Energy bounds for the spin-1 Heisenberg chain with Thue–Morse bonds

An infinite chain has spins Sₙ of length 1 (ħ = 1). A bond of type A adds 0.75 Sₙ·Sₙ₊₁ to H, and one of type B adds Sₙ·Sₙ₊₁. Each site adds 0.5 (Sᶻₙ)². The letters are those of the infinite word that A → AB, B → BA generates. Bound the ground-state energy per site, e.

Bounds are rounded outwards (lower ones down, upper ones up). Gaps come from the printed bounds.

The word begins ABBABAABBAABABBABAABABBA. The letter counts transform by [[1, 1], [1, 1]], with leading eigenvalue 2, so A and B have frequencies 1/2 and 1/2. Counting longer words in the substituted ones gives theirs likewise. Share each term equally among the windows of three spins that hold it. H is the sum of the windows' operators, so e is at least the mean of their lowest levels.

bonds | frequency | operator | lowest level
AA | 1/6 | 0.375 S₁·S₂ + 0.375 S₂·S₃ + (1/6) (Sᶻ₁)² + (1/6) (Sᶻ₂)² + (1/6) (Sᶻ₃)² | −0.8972
AB | 1/3 | 0.375 S₁·S₂ + 0.5 S₂·S₃ + (1/6) (Sᶻ₁)² + (1/6) (Sᶻ₂)² + (1/6) (Sᶻ₃)² | −1.0908
BA | 1/3 | 0.5 S₁·S₂ + 0.375 S₂·S₃ + (1/6) (Sᶻ₁)² + (1/6) (Sᶻ₂)² + (1/6) (Sᶻ₃)² | −1.0908
BB | 1/6 | 0.5 S₁·S₂ + 0.5 S₂·S₃ + (1/6) (Sᶻ₁)² + (1/6) (Sᶻ₂)² + (1/6) (Sᶻ₃)² | −1.2678

So e ≥ −1.0881.

On four spins equal shares give −1.0633. Shares may depend on the word, if they still add up along the chain. These optimized and rounded ones do better:

bonds | frequency | operator | lowest level
AAB | 1/6 | 0.2 S₁·S₂ + 0.4 S₂·S₃ + 0.2 S₃·S₄ + 0.3 (Sᶻ₂)² + 0.2 (Sᶻ₃)² | −0.9044
ABA | 1/6 | 0.2 S₁·S₂ + 0.6 S₂·S₃ + 0.25 S₃·S₄ + 0.3 (Sᶻ₂)² + 0.3 (Sᶻ₃)² | −1.2244
ABB | 1/6 | 0.2 S₁·S₂ + 0.5 S₂·S₃ + 0.3 S₃·S₄ + 0.3 (Sᶻ₂)² + 0.2 (Sᶻ₃)² | −1.1982
BAA | 1/6 | 0.2 S₁·S₂ + 0.3 S₂·S₃ + 0.15 S₃·S₄ + 0.2 (Sᶻ₂)² + 0.2 (Sᶻ₃)² | −0.7394
BAB | 1/6 | 0.2 S₁·S₂ + 0.3 S₂·S₃ + 0.2 S₃·S₄ + 0.2 (Sᶻ₂)² + 0.2 (Sᶻ₃)² | −0.8163
BBA | 1/6 | 0.3 S₁·S₂ + 0.5 S₂·S₃ + 0.25 S₃·S₄ + 0.3 (Sᶻ₂)² + 0.3 (Sᶻ₃)² | −1.2169

So e ≥ −1.0166.

From above, cut the chain into blocks in symmetrized ground states, so that cut bonds average to zero. For example, open blocks have ground energies −0.943 for A, −1.414 for B, −2.793 for AAB, −2.692 for ABA, −3.082 for ABB and −3.218 for BAB. Optimized cuts give e ≤ −0.589 for blocks of up to 2 spins, −0.741 for 4, −0.815 for 6, −0.837 for 8 and −0.859 for 10. With up to six, the main blocks are BAABB (21% of the spins), BBABA (19%) and ABABB (18%). After 10 substitutions A and B become blocks of 1024 and 1024 spins that tile the chain with the frequencies of A and B. On them, matrix-product states of bond dimension 16 have energies of at most −953.15 and −952.86, so the mean energy over the mean length gives e ≤ −0.930.

In the optimized lower bounds below, each window may pass to the next any operator on their common spins, which can beat the shares printed above. A gap is the distance to −0.930, as a fraction of that bound's depth below the infinite-temperature energy of 1/3.

spins | words | equal shares | gap | optimized | gap | time
3 | 4 | −1.0881 | 13% | −1.038 | 8.5% | 0.4 s
4 | 6 | −1.0633 | 11% | −1.016 | 6.8% | 1 s
5 | 10 | −1.0164 | 6.8% | −0.973 | 3.4% | 15 s

Hence −0.973 ≤ e ≤ −0.930. The lower bound comes from the optimized windows of five spins in this table, by a separate certificate that is not printed.